The scattering parameter of the potential r²/(1 + r²)⁴ in four dimensions, ℓ = 0, bounded by its Born series

In the continuum in four dimensions, H = −∇² + g v(r) (ħ = 1, mass ½), with v(r) = r²/(1 + r²)⁴. At zero energy and ℓ = 0 the radial function R approaches 1 − a/r². How tightly do N Born terms confine a at g = −23 and g = 60, and what changes with v divided by 1 + r²?

Bounds are rounded outwards (lower ones down, upper ones up), as is the limit on the eigenvalues x, but coefficients in formulas go to the nearest. Percentages, except shares of μ, come from the printed numbers.

In the Born series a = m₀g − m₁g² + m₂g³ − …, each order inserts v and the zero-energy Green function 1/(2 max(r, s)²) once more. Piecewise Taylor polynomials enclose these nested integrals in 1.5 s:

m₀ = ∫ r³ v dr/2 = 1/12 ≈ 0.08333333
m₁ ≈ 0.001388889, m₂ ≈ 0.00003306878, m₃ ≈ 8.267196×10⁻⁷, m₄ ≈ 2.087676×10⁻⁸, m₅ ≈ 5.284190×10⁻¹⁰, m₆ ≈ 1.338254×10⁻¹¹

These are moments of a positive measure μ on the eigenvalues x of the Birman–Schwinger kernel K = √v (−∇²)⁻¹ √v, and a = ∫ g dμ/(1 + gx). Here Tr K = 1/24 ≈ 0.041667 and Tr K² ≈ 0.00069444, which exceeds each x², so 0 < x < 1/37. For g > −37, Jensen's inequality for dμ shows that 0.0833333g/(1 + 0.0166667g) is below a for repulsion and above it for attraction. For x dμ it gives a ≤ 0.0833333g − 0.00138889g²/(1 + 0.0238095g). For (1 − 37x)dμ, whose mean is (m₁ − 37m₂)/(m₀ − 37m₁) ≈ 0.00517598, it gives a ≥ 0.0395113g/(1 + 0.00517598g) + 0.0438220g/(1 + g/37). With m₀m₂ − m₁² ≈ 8.2672×10⁻⁷, m₀m₃ − m₁m₂ ≈ 2.2964×10⁻⁸ and m₁m₃ − m₂² ≈ 5.4677×10⁻¹¹, the two-point Gauss rule sharpens the first formula to (0.0833333g + 0.000925926g²)/(1 + 0.0277778g + 0.0000661376g²). Decimals are shown rounded, while these formulas, the Born sums and the bounds use unrounded ones. The tables use such rules for N moments, fixing nodes at the ends of the range as needed (Radau, Lobatto), and gaps are relative to a as found by direct integration.

At g = −23 the sector has no bound state, since 23 < 37:
N | Born sum | lower | upper | gap
1 | −1.917 | −5.07 | −1.91 | 88%
2 | −2.651 | −3.86 | −3.10 | 21%
3 | −3.054 | −3.696 | −3.540 | 4.3%
4 | −3.285 | −3.640 | −3.6022 | 1.0%
5 | −3.419 | −3.6120 | −3.60663 | 0.15%
6 | −3.498 | −3.60713 | −3.6068354 | 0.0082%
Direct integration (uncertified) gives −3.6068419, so the four-term sum misses by 8.9% and the Gauss rule by 0.13%.

At g = 60 the series diverges, its radius being below m₁/m₂ ≈ 42.00:
N | Born sum | lower | upper | gap
1 | 5.000 | 1.90 | 5.00 | 108%
2 | 0 | 2.49 | 3.10 | 21%
3 | 7.143 | 2.811 | 2.942 | 4.6%
4 | −3.571 | 2.8688 | 2.900 | 1.1%
5 | 12.66 | 2.8725 | 2.87699 | 0.16%
6 | −11.99 | 2.876291 | 2.87670 | 0.014%
7 | 25.47 | 2.876310 | 2.8763371 | 0.00094%
Direct integration (uncertified) gives 2.8763348, so the upper bound has 76% of the slack at N = 4.

With v divided by 1 + r²:
m₀ = ∫ r³ v dr/2 = 1/48 ≈ 0.02083333
m₁ ≈ 0.0002108135, m₂ ≈ 2.669615×10⁻⁶, m₃ ≈ 3.491946×10⁻⁸
Now Tr K = 1/48 ≈ 0.020833 and Tr K² ≈ 0.00018601, so 0 < x < 1/73. For g > −73, 0.00692291g/(1 + 0.00292647g) + 0.0139104g/(1 + g/73) ≤ a ≤ 0.0208333g − 0.000210813g²/(1 + 0.0126634g). At g = −23 that is −0.63783 ≤ a ≤ −0.63651, around the integrated −0.637187, a gap of 0.21% instead of 4.3%. The Gauss rule (0.0208333g + 0.0000962388g²)/(1 + 0.0147385g + 0.0000209982g²) gives a ≤ −0.637170. Numerically, the largest x is 1/75.83 instead of 1/39.48, and its share of μ 73% instead of 61%.

Where the rounded working above lands on a short decimal, the bound is taken one unit further out, to allow for the digits not shown.